Ground-state energy in 16 dimensions of jellium with the logarithmic repulsion −ln r

Identical classical particles lie in 16 dimensions at mean density 1, with the pair energy v(r) = −ln r. A uniform neutralizing background removes the k = 0 Fourier component. Bound e₀, the infimum of the energy per particle e over all periodic configurations, with any cell and any number of particles in it.

Bounds are rounded outwards (lower ones down, upper ones up). Gaps come from the printed bounds, and shares of the slack are rounded so that they add up.

The potential is a mixture of Gaussians, v = ∫ exp(−τr²) dμ with dμ = dτ/(2τ), up to a constant. Each is positive and has a positive transform, so it contributes at least the larger of 0 and [(π/τ)⁸ − 1]/2, before the background is subtracted. So split v at τ = π into the narrow part s = ½E₁(πr²) and the wide part w, with ŵ(k) = ∫₀^π (π/τ)⁸ exp(−π²k²/τ) dμ. Poisson summation gives
e = b + ½ Σ n s(r) + ½ Σ m ŵ(k),
where n is the mean number of partners at distance r, m ≥ 0 is the Bragg intensity at |k| > 0 (1 for each reciprocal vector of a lattice), and transforms use exp(−2πik·x). Both sums are nonnegative, as in Onsager's argument, so e₀ ≥ b = [−ŝ(0) − w(0)]/2 ≈ (−0.0625 − 0.860973)/2, which rounds down to −0.461737.

Crystals, with both sums taken over all shells and their tails bounded:
crystal | first two r (n) | ½ Σ n s | first two k (m) | ½ Σ m ŵ | e, at most
Barnes–Wall | 1.682 (4320), 2.06 (61440) | 0.01714 | 1.682 (4320), 2.06 (61440) | 0.05102 | −0.39357
D₁₆⁺ | 1.414 (480), 2 (61920) | 0.035336 | 1.414 (480), 2 (61920) | 0.183936 | −0.24246
D₁₆* | 1.044 (32), 1.477 (480) | 0.082846 | 1.354 (480), 1.915 (29152) | 0.400140 | 0.02125
D₁₆ | 1.354 (480), 1.915 (29152) | 0.06285 | 1.044 (32), 1.477 (480) | 2.16360 | 1.76472
ℤ¹⁶ | 1 (32), 1.414 (480) | 0.12949 | 1 (32), 1.414 (480) | 4.38952 | 4.05728

The sums can't both be small. For any radial Schwartz function g, Σ n g(r) − Σ m ĝ(k) = ĝ(0) − g(0), so g ≤ s and ĝ ≥ −ŵ give Cohn and Kumar's bound e₀ ≥ b + [ĝ(0) − g(0)]/2. One shell, the same in r and k, satisfies this identity for every cubic in x = πr² times e⁻ˣ if x² − 15x + 45 = 0 and n = m = eˣ/((1/4)x − 1). The larger root is x = 10.85, so r = 1.8588 and n = 30199. A cubic can thus gain at most (30199/2)(8.202×10⁻⁷ + 2.000×10⁻⁶), which rounds up to 0.0426. With x = πr² and y = πk², the transform takes x, x², x³ times e⁻ˣ to 8 − y, 72 − 18y + y², 720 − 270y + 30y² − y³ times e⁻ʸ. So
g = (−0.0827 − 0.00596x + 0.00443x² − 0.000261x³) e⁻ˣ has
ĝ = (0.00066 − 0.00331y − 0.0034y² + 0.000261y³) e⁻ʸ.
Interval arithmetic proves both inequalities for this pair, which gains 0.04168: e₀ ≥ −0.421.

Optimized polynomials, verified in the same way. Gaps are relative to the unit coupling. The shells (uncertified) are the first with a weight over 0.001 in the relaxed optimum, the cheapest n, m ≥ 0 that obey Poisson's formula to that degree. No configuration need have them.
degree | r (n) | k (m) | lower bound | gap | seconds
3 | 1.859 (3.02×10⁴) | 1.859 (3.02×10⁴) | −0.4192 | 2.6% | 0.05
7 | 1.778 (1.29×10⁴), 2.38 (1.06×10⁶) | 1.778 (1.29×10⁴), 2.381 (1.06×10⁶) | −0.4077 | 1.4% | 0.1
11 | 1.753 (9825), 2.288 (4.75×10⁵) | 1.753 (9825), 2.288 (4.75×10⁵) | −0.4040 | 1.0% | 0.1
19 | 1.741 (8620), 2.243 (3.16×10⁵) | 1.741 (8620), 2.243 (3.16×10⁵) | −0.40225 | 0.87% | 0.2
31 | 1.739 (8438), 2.235 (292789) | 1.74 (8438), 2.235 (292789) | −0.40210 | 0.85% | 0.3
So −0.40210 ≤ e₀ ≤ −0.39357.

On the Barnes–Wall crystal, the slack n (s − g)/2 or m (ŵ + ĝ)/2 of the last g is shared as 12.0% at r = 1.682, 22.4% at r = 2.06, 6.6% at r = 2.378, 20.8% at k = 1.682, 27.6% at k = 2.06, 7.2% at k = 2.378 and 3.4% farther out.